Moment hierarchy for the spin-1/2 XXZ model on the fluorite net, Δ = 0.5

Spins 1/2 with Pauli matrices X, Y, Z sit on the infinite fluorite net (eight- and four-coordinated sites). Its 3D cell has three sites (A, B1, B2), and B1(1,0,0) is B1 shifted by (1,0,0) cells. Each cell's eight bonds are equivalent, with J = 1: A–B1, A–B1(1,0,0), A–B1(0,1,0), A–B1(0,0,−1), A–B2, A–B2(0,1,0), A–B2(−1,1,0), A–B2(0,1,1).
H = Σ J (XᵢXⱼ + YᵢYⱼ + Δ ZᵢZⱼ) counts each bond once, with Δ = 0.5. Bound the ground-state energy per site, e.

Bounds and proved ranges are rounded outwards (lower ends down, upper ends up). Gaps and percentages come from the printed numbers.

Let t be the mean of ⟨XX + YY⟩ over the bonds and z that of ⟨ZZ⟩ over the bonds. Then e = (8/3)t + (4/3)z. Averaged over spin rotations about z, a bond has ⟨XX⟩ = ⟨YY⟩ = t/2. Squares give a first bound. Products are symmetrized, so that anticommuting strings cancel, and a string outside H is bounded by ±1.
Call A site 0 and B1, B2, B1(1,0,0), B1(0,1,0), B1(0,0,−1), B2(0,1,0), B2(−1,1,0), B2(0,1,1) sites 1 to 8, with T₁ = X₀X₁+X₀X₂+X₀X₃+X₀X₄+X₀X₅+X₀X₆+X₀X₇+X₀X₈+Y₀Y₁+Y₀Y₂+Y₀Y₃+Y₀Y₄+Y₀Y₅+Y₀Y₆+Y₀Y₇+Y₀Y₈ and T₂ = Z₀Z₁+Z₀Z₂+Z₀Z₃+Z₀Z₄+Z₀Z₅+Z₀Z₆+Z₀Z₇+Z₀Z₈. For V = 12.93 + T₁ + 0.56 T₂,
  0 ≤ V² = 167.1849 + 25.86 T₁ + 14.4816 T₂ + T₁² + 1.12 T₁T₂ + 0.3136 T₂².
On average T₁ = 8t, T₂ = 8z, T₁² ≤ 128 − 16z, T₁T₂ = −8t and T₂² ≤ 64, so 197.92 t + 99.8528 z ≥ −315.2553.
Multiplying by 0.01335 gives e ≥ −4.20866 + R, with the remainder R = 0.02444 t + 0.0003 z (rounded away from zero). Since t ≥ −2 and z ≥ −1, R ≥ −0.04918. So e ≥ −4.2579.

Any state bounds e from above. These repeat a unit along the given cell vectors, perhaps with commuting or disjoint gates on top, so that interval arithmetic can evaluate them on the infinite lattice.
optimized unit | repeated by | e ≤
three unentangled spins | (1,0,0) (0,1,0) (0,0,1) | −2.6666
three spins with 8 commuting gates exp(−iθSᶻSᶻ), one a bond, in local axes | (1,0,0) (0,1,0) (0,0,1) | −2.9520
one 15-site cluster | (1,0,2) (1,−1,−1) (0,2,1) | −2.8320
one 15-site cluster joined by three 4-site and one 3-site gate | (1,0,2) (1,−1,−1) (0,2,1) | −2.9202

The matrix ⟨P†Q⟩ over any list of operators is positive semidefinite in every state. A ground state averaged over symmetries keeps its energy, so entries can be equated under translations and 48 point operations, and many vanish or coincide by spin symmetries and time reversal. Optimizing over the remaining entries, or moments, is a semidefinite program, whose dual certificate is verified in interval arithmetic. Lists are centred on A and B1, with 1 included, and reach is the sum of an operator's sites' distances from the centre, in bonds. For example, with A, B1, B2, B1(1,0,0) as sites 0 to 3, the matrix's real part includes
P \ Q | X₀ | X₁ | X₂ | iZ₀Y₂ | iZ₀Y₃
X₀ | 1 | (1/2)t | (1/2)t | (1/2)t | (1/2)t
X₁ | (1/2)t | 1 | ⟨X₁X₂⟩ | 0 | 0
X₂ | (1/2)t | ⟨X₁X₂⟩ | 1 | −z | 0
iZ₀Y₂ | (1/2)t | 0 | −z | 1 | ⟨X₁X₂⟩
iZ₀Y₃ | (1/2)t | 0 | 0 | ⟨X₁X₂⟩ | 1

rung | operators added (how many at each centre) | moments | e ≥ | relative gap to −2.9520 | uncertified t, z | seconds
1 | X, Y, Z to reach 1 (27+15); H's own bond strings to reach 1 (24+12) | 10 | −3.3103 | 12% | −1.06, −0.37 | <0.1
2 | X, Y, Z to reach 4 (333+399); H's own bond strings to reach 3 (96+96) | 221 | −3.3103 | 12% | −1.06, −0.37 | 0.7
3 | other Pauli strings on bonds to reach 3 (192+192) | 326 | −3.0945 | 4.8% | −1.07, −0.18 | 2
4 | products of spins two steps apart to reach 2 (360+252) | 885 | −3.0089 | 1.9% | −1.06, −0.14 | 6
5 | X, Y, Z to reach 5 (717+591); H's own bond strings to reach 5 (312+276) | 1598 | −3.0060 | 1.8% | −1.06, −0.14 | 17
Three-spin products live on connected triples.

Starting from rung 4's −3.0089, each group of operators is either dropped or extended by one shell, and the extensions' gains were used to choose rung 5:
operators | e ≥ if dropped | next reach (how many) | moments | e ≥ if extended
X, Y, Z | −3.0411 | 5 (717+591) | 973 | −3.0060
H's own bond strings | −3.0089 | 5 (312+276) | 1510 | −3.0089
other Pauli strings on bonds | −3.0160 | 5 (624+552) | 1622 | −3.0064
products of spins two steps apart | −3.0945 | not run | – | –
three-spin products | absent | 2 (756+162) | 1721 | −3.0071
Dropping products of spins two steps apart costs most, 0.0856 or 150% of that rung's gap. Of the extensions that were run, that of X, Y, Z gains most, 0.0029 or 5.1% of that rung's gap. Adding other Pauli strings on bonds gained 0.2158 at first, but only 0.0071 of that is lost by dropping them now.

Rung 5 raises the −4.2579 worked out above to −3.0060, with a separate certificate that isn't printed. So −3.0060 ≤ e ≤ −2.9520, which is 0.2854 to 0.3394 below the unentangled state's −2.6666. Quantum Monte Carlo on 1536 sites at temperature 1/10 gives an uncertified −2.9720 ± 0.0009, 63% of the way from the lower bound to the upper. Minimizing and maximizing a mean under rung 4 and e ≤ −2.9520 bounds it too.
symmetry-averaged mean | rung 5, uncertified | best trial state | proved range
t | −1.056 | −1.041 | −1.067 to −1.000
z | −0.142 | −0.132 | −0.213 to −0.087
XX on A–A(1,0,0) (2 steps) | 0.428 | not run | 0.339 to 0.485
XX on A–B2(1,0,0) (3 steps) | −0.443 | not run | −0.492 to −0.358
XX on A–B1(−1,0,0) (3 steps) | −0.441 | not run | −0.496 to −0.340
XX on A–A(1,1,1) (4 steps) | 0.418 | not run | 0.254 to 0.523
XX on A–A(1,1,0) (4 steps) | 0.416 | not run | not run

At other values of Δ, rung 4 and a state with commuting gates, its repeating unit and angles chosen afresh for each row, give these bounds, beside the rung's uncertified means:
Δ | e ≥ | e ≤ | relative gap | t | z | XX on A–A(1,0,0)
−0.1 | −2.8154 | −2.7741 | 1.5% | −1.07 | −0.10 | 0.47
0.1 | −2.8723 | −2.8253 | 1.7% | −1.07 | −0.11 | 0.46
0.3 | −2.9367 | −2.8849 | 1.8% | −1.06 | −0.13 | 0.44
0.7 | −3.0897 | −3.0256 | 2.1% | −1.05 | −0.16 | 0.41
0.9 | −3.1815 | −3.1049 | 2.5% | −1.02 | −0.19 | 0.38
1.3 | −3.8918 | −3.8508 | 1.1% | −0.32 | −0.88 | 0.03